Enclosing the natural occupation numbers of FOCl

FOCl lies in the yz plane, with z pointing from O to Cl and F on the +y side. It has F–O = 1.42 Å, O–Cl = 1.71 Å and ∠FOCl = 107°. Ĥ is the Coulomb Hamiltonian of 20 electrons (14 more are frozen) in 12 orbitals: 7a′² 8a′² 9a′² 2a″² 10a′² 11a′² 3a″² 12a′² 13a′² 4a″² of Hartree–Fock (RHF) in cc-pVDZ, and the 2 virtual combinations closest to the STO-3G space. Its rounded integrals define a finite-basis problem, not the continuum one. Energies are in mEh, with totals counted from E(RHF) = −633.587 Eh. The Fock levels are 7a′ −1679 (74% on F), 8a′ −1367 (55% on O), 9a′ −1084 (73% on Cl), 2a″ −759 (59% on F), 10a′ −746 (65% on F), 11a′ −722 (48% on F), 3a″ −611, 12a′ −596 (41% on O), 13a′ −511 (91% on Cl), 4a″ −482 (74% on Cl), 14a′ 129 (52% on Cl) and 15a′ 241 (57% on O). Percentages are uncertified weights of orbitals on atoms and, below, of vectors in excitations i → a of the RHF determinant (only the largest are listed).

ψ is the lowest of 924 ¹A′ states (in Cs), and n₁ ≥ … ≥ n₁₂ are the eigenvalues of its spin-summed one-electron density matrix. Given sharp floors L under its energy and β under the next level, bound them from the energies E and occupations of trial states φ: the normalized Møller–Plesset wavefunctions through a given order. Bounds are rounded outwards. Widths are taken from the printed bounds; other table entries, intermediate steps and diagnostics use unrounded values.

As an exception, sums of occupations come from their rounded bounds. The margin (±) from Weyl's inequality is rounded up.

The second ¹A′ level (80% 13a′ → 14a′), rounded down, is β = 148. A verified Cholesky factorization of Ĥ − β plus a rank-one term proves that only ψ lies below it (this step needs the whole matrix, and is not timed below). A converged Temple bound gives L ≈ −105.56947. By Eckart, the angle between φ and ψ has sin²θ ≤ (E − L)/(β − L). Half of any orbital's occupation is a probability, sin²α, and no measurement separates two states by more than their angle, so α moves by at most θ. By min–max this holds for each n_k.

Order 2 lies 3.3774 above L, so θ ≤ arcsin √(3.3774/253.569) ≈ 0.1157. Its n₁₁ = 0.0717 has α = 0.1905, so ψ's lies between 2 sin²(0.1905 − θ) and 2 sin²(0.1905 + θ), in [0.011, 0.182]. Its n₁₀ = 1.9361 has α = 1.3911, so ψ's lies between 2 sin²(1.3911 − θ) and 2 sin²(1.3911 + θ), in [1.830, 1.992]. Weyl's inequality with the trace distance gives only n₁₁ = 0.0717 ± 0.231, which does not even prove it positive. The last column divides by the uncertified true n₁₁ = 0.0973.
φ | dimension | ms to find φ | E − L | θ ≤ | true θ (uncertified) | n₁₀ of φ | of ψ | n₁₁ of φ | of ψ | width/n₁₁
RHF | 1 | <0.1 | 106 | 0.702 | 0.29 | 2 | [1.167, 2] | 0 | [0, 0.833] | 8.6
order 1 | 141 | 0.7 | 14.8 | 0.245 | 0.13 | 1.9624 | [1.722, 2] | 0.0432 | [0, 0.292] | 3.0
order 2 | 924 | 1 | 3.38 | 0.116 | 0.065 | 1.9361 | [1.830, 1.992] | 0.0717 | [0.011, 0.182] | 1.8
order 3 | 924 | 2 | 0.835 | 0.0575 | 0.034 | 1.9230 | [1.872, 1.962] | 0.0855 | [0.045, 0.138] | 0.96
order 4 | 924 | 2 | 0.217 | 0.0293 | 0.018 | 1.9169 | [1.891, 1.939] | 0.0919 | [0.068, 0.118] | 0.51
order 6 | 924 | 3 | 0.0185 | 0.00856 | 0.0054 | 1.9129 | [1.905, 1.920] | 0.0962 | [0.089, 0.104] | 0.15
order 8 | 924 | 3 | 0.00245 | 0.00311 | 0.0019 | 1.9122 | [1.9095, 1.9147] | 0.0970 | [0.0943, 0.0998] | 0.057

With order 8's θ ≤ 0.00311, the largest occupations are:
occupation | φ's natural orbital | in φ | α | in ψ
n₁ | 95% 2a″ | 1.9997 | 1.5585 | [1.99952, 1.99983]
n₂ | 91% 7a′ | 1.9994 | 1.5530 | [1.99912, 1.99957]
n₃ | 63% 3a″ | 1.9993 | 1.5518 | [1.99902, 1.99950]
n₄ | 48% 8a′ | 1.9988 | 1.5466 | [1.99850, 1.99911]
n₅ | 50% 10a′ | 1.9981 | 1.5402 | [1.99772, 1.99849]
n₆ | 49% 13a′ | 1.9971 | 1.5329 | [1.99664, 1.99759]
n₇ | 60% 4a″ | 1.9970 | 1.5323 | [1.99653, 1.99750]
n₈ | 32% 8a′ | 1.9950 | 1.5210 | [1.9944, 1.9957]
n₉ | 62% 12a′ | 1.9371 | 1.3925 | [1.9349, 1.9393]
n₁₀ | 77% 11a′ | 1.9122 | 1.3597 | [1.9095, 1.9147]
n₁₁ | 69% 15a′ | 0.0970 | 0.2221 | [0.0943, 0.0998]

The weak occupations, from n₁₁ on and including those not shown, add up to [0.161, 0.172], while 20 less the others gives [0.158, 0.175]. Between 0.02 and 1.98, a common rule for choosing active orbitals, lie n₉ to n₁₂, and provably no others. Lowering L by 0.1 would widen n₁₁ to [0.080, 0.116], by 1 to [0.050, 0.158] and by 10 to [0.001, 0.330].

Varying F–O, with new orbitals, order 8 gives:
F–O | E − L | β − L | θ ≤ | n₁₀ of φ | of ψ | n₁₁ of φ | of ψ
1.20 Å | 0.000578 | 264 | 0.00148 | 1.9362 (12a′) | [1.9351, 1.9373] | 0.0727 (14a′) | [0.0716, 0.0739]
1.42 Å | 0.00245 | 254 | 0.00311 | 1.9122 (11a′) | [1.9095, 1.9147] | 0.0970 (15a′) | [0.0943, 0.0998]
1.70 Å | 0.0130 | 131 | 0.00997 | 1.7825 (11a′) | [1.769, 1.795] | 0.2303 (14a′) | [0.217, 0.244]
1.90 Å | 0.0263 | 75 | 0.0188 | 1.6628 (13a′) | [1.634, 1.691] | 0.3525 (14a′) | [0.324, 0.382]
2.30 Å | 0.188 | 28 | 0.0824 | 1.4535 (13a′) | [1.301, 1.594] | 0.5640 (14a′) | [0.422, 0.718]

So n₁₁ rises at each step from 1.20 Å to 2.30 Å.